Ground state of 25 particles with the Yukawa repulsion exp(−2r)/r in a 3D harmonic trap

25 identical classical particles move in 3 dimensions, each with the energy U = ρ²/2 at distance ρ from the centre. Each of the 300 pairs adds v = exp(−2r)/r, with r the straight-line distance. Enclose the lowest energy E₀ over all configurations.

Bounds are rounded outwards (lower ones down, upper ones up). Gaps come from the printed bounds.

The tangent in r² at r = 1.62 gives v ≥ 0.075426 − 0.019529r² (rounded outwards). As Σ_pairs r² ≤ 25 Σρ², each particle is left with U − 0.488225ρ² ≥ 0, and E₀ ≥ 22.6.

The best of 600 numerical descents (point group Cs), with its particles grouped by ρ, and with distances and energies from the unrounded positions:
particles | ρ | nearest r | ΣU | Σv within
4 | 0.56 to 0.59 | 0.93 to 0.95 | 0.6755 | 0.9493
21 | 1.3 to 1.47 | 0.93 to 1.05 | 20.0890 | 6.5742
Pairs between rows add 4.6107. The total, verified and rounded up, gives E₀ ≤ 32.899.

Let K(x, x′) = Σ_m K_m(ρ, ρ′) P_m(cos γ), with Legendre polynomials of the angle γ at the centre. If each K_m is a positive semidefinite form in a few functions of ρ, then Σ_ij K, with i = j included, is a sum of squares. Subtracting it and sharing the one-body terms among the pairs gives E₀ ≥ 300 min [v − 2K(x, x′) + W(x) + W(x′)] with W = [U − K(x, x)]/24. With functions adapted to the trial configuration above, a semidefinite program picks K at sampled positions, and the minimum is then bounded rigorously on small cells, and far out by the growth of U. Its dual, the relaxed optimum, is a pair distribution that no configuration need have. The table gives its (uncertified) particle count and mean ρ in zones cut midway between the rows above. Gaps are relative to 25a|v′(a)| = 10.8, with a = 0.972 the median nearest distance.
functions for m = 0, 1, … | relaxed optimum | lower bound | gap | seconds
3 1 1 1 | 17.26 at 0.88, 7.74 at 1.57 | 25.89 | 65% | 6.6
4 2 2 1 1 1 | 1.2 at 0.32, 23.8 at 1.26 | 30.68 | 21% | 7.1
5 3 3 2 2 1 1 | 4.05 at 0.63, 20.95 at 1.36 | 32.530 | 3.4% | 7.9
6 4 4 3 3 2 2 1 1 1 | 3.93 at 0.59, 21.07 at 1.38 | 32.765 | 1.2% | 10
6 5 4 4 3 3 3 2 2 1 1 1 1 | 3.82 at 0.58, 21.18 at 1.38 | 32.795 | 0.96% | 10

A harmonic costs nothing on a thin shell where its own sum vanishes. On the trial's largest row, the unrounded angles give Σ_ij P_m(cos γ) = 0.004, 0.02, 0.31, 0.36, 0.44, 0.79, 10.34, 101.37, 20.42, 17.4, 3.41, 5.49 for m = 1 to 12. Of the best kernel's gap of 0.104 (with shares from unrounded values), 35% is the trial's Σ_ij K, led by m = 7 (14%), m = 5 (6%), m = 4 (4%) and m = 10 (4%). Passing from sampled positions to whole cells loses 14%, and the rest is pairs above the minimum.

The number n of particles with ρ < 0.9375 is 4 in the trial and 3.82 in the best kernel's relaxed optimum. Once n is fixed, pairs with two, one or no particles there can have separate minima. For n = 4 a new kernel gives 6 × 0.111698 + 84 × 0.109453 + 210 × 0.109241 ≥ 32.804. One more kernel is made for n = 0 to 3 together and one for n = 5 to 25 together (29 s in all), and each n takes the best bound from any kernel, the earlier ones included:
n | E, at least
0 | 32.884
1 | 32.871
2 | 32.849
3 | 32.819
4 | 32.804
5 | 32.834
6 | 32.877
7 to 25 | 32.922
Bounds above 32.899 rule out all but n = 0 to 6 for a ground state. In all, 32.804 ≤ E₀ ≤ 32.899, a gap of 0.88% against the tangent's 95%.